Flux 0 or π in the Hubbard model on a chain with four-rings and five sites per cell

Spin-½ electrons move on an infinite one-dimensional lattice with sites A, B, C, D and E in each cell. Each cell's bonds, with the far end's cell offset in brackets, are of three types:
  α: A–C, B–C
  β: A–E, B–E
  γ: C–D, C–D(1)
Coordination numbers are 2 for A, B, D and E, and 4 for C.

  H = −Σ_bonds t T_ij + Σ_sites U d_i,

with T_ij = Σ_σ (c†_iσ c_jσ + h.c.), n_i = n_i↑ + n_i↓ and d_i = n_i↑ n_i↓. Here t = 1 and U = 1. In a second model t has the opposite sign on B–E, in every cell. Which has the lower ground-state energy per site e, at n = 1/5, 2/5, 4/5, 1 and 6/5 electrons per site?

Bounds are rounded outwards (lower ones down, upper ones up). Gaps come from the printed numbers.

Only the product of signs around a ring matters. The mean diagonal element of the k-th power of the matrix −t_ij sums closed walks of k steps. For k = 2 to 6 it is 2.4, 0, 12, 0 and 67.2 in the first model, and 2.4, 0, 8.8, 0 and 38.4 in the second, so rings of four sites tell them apart.

Lower bounds come from Anderson's argument. In a symmetry-averaged state equivalent terms have equal means, so one cell of H − μ Σ n_i has the same mean as any cluster operator h with the same total coefficient for each type of term. That mean is at least the lowest level of h over all particle numbers. The equivalent sites are A ~ B. In the second model the symmetries may change signs of c, so within a type a hopping on a reversed bond counts with a minus sign. The coefficients are optimized on the sites A0 C0 D0 E0, and then on C0 A1 B1 C1 D1 E1 C2 D2, there with T_ij and S_i·S_j allowed on further pairs (S_i the spin at i), in 5 s a point. Sites are named by position, so B1 is site B of cell 1. Upper bounds are from matrix-product states of bond dimension up to 56. The gap between the two is given relative to the energy that the upper bound gains over uncorrelated sites, filled at random so as to minimize just the on-site terms.

For the first model at n = 4/5, with sites numbered from 1 as listed, the coefficients on four sites, at μ = −0.6, round to
  h = −2 T_12 − 2 T_14 − 2 T_23 + 2 d_1 + d_2 + d_3 + d_4 + 1.2 n_1 + 0.6 n_2 + 0.6 n_3 + 0.6 n_4.
With 0, 1, 2, … electrons the lowest levels are about 0.00, −2.44, −4.54, −4.863, −4.863, −2.35, 0.44, 5.44, 11.00. The proved minimum gives e ≥ [−4.8634 − 0.6 × 4]/5 ≥ −1.4527.

The table's other lower bounds, including all those on 8 sites, come from separate certificates that are not shown. Unless stated otherwise, what follows uses the better lower bound in each row.
n | model | lower bound, 4 sites | lower bound, 8 sites | upper bound | uncorrelated sites | gap
1/5 | first | −0.5227 | −0.5105 | −0.4882 | 0 | 4.6%
1/5 | second | −0.5227 | −0.4636 | −0.4431 | 0 | 4.6%
2/5 | first | −0.9975 | −0.8808 | −0.8790 | 0 | 0.20%
2/5 | second | −0.9975 | −0.7690 | −0.7414 | 0 | 3.7%
4/5 | first | −1.4527 | −1.1003 | −1.0585 | 0 | 3.9%
4/5 | second | −1.4527 | −1.2090 | −1.1955 | 0 | 1.1%
1 | first | −1.5548 | −1.0457 | −1.0093 | 0 | 3.6%
1 | second | −1.5548 | −1.1494 | −1.1381 | 0 | 0.99%
6/5 | first | −1.2527 | −0.9003 | −0.8585 | 0.2000 | 3.9%
6/5 | second | −1.2527 | −1.0090 | −0.9955 | 0.2000 | 1.1%

The second energy minus the first lies, at
  n = 1/5: between −0.4636 + 0.4882 = 0.0246 and −0.4431 + 0.5105 = 0.0674, so the first model is lower.
  n = 2/5: between −0.7690 + 0.8790 = 0.11 and −0.7414 + 0.8808 = 0.1394, so the first model is lower.
  n = 4/5: between −1.2090 + 1.0585 = −0.1505 and −1.1955 + 1.1003 = −0.0952, so the second model is lower.
  n = 1: between −1.1494 + 1.0093 = −0.1401 and −1.1381 + 1.0457 = −0.0924, so the second model is lower.
  n = 6/5: between −1.0090 + 0.8585 = −0.1505 and −0.9955 + 0.9003 = −0.0952, so the second model is lower.
The 4-site bound has no ring in it, so it cannot tell the models apart. By continuity the two energies cross between n = 2/5 and 4/5.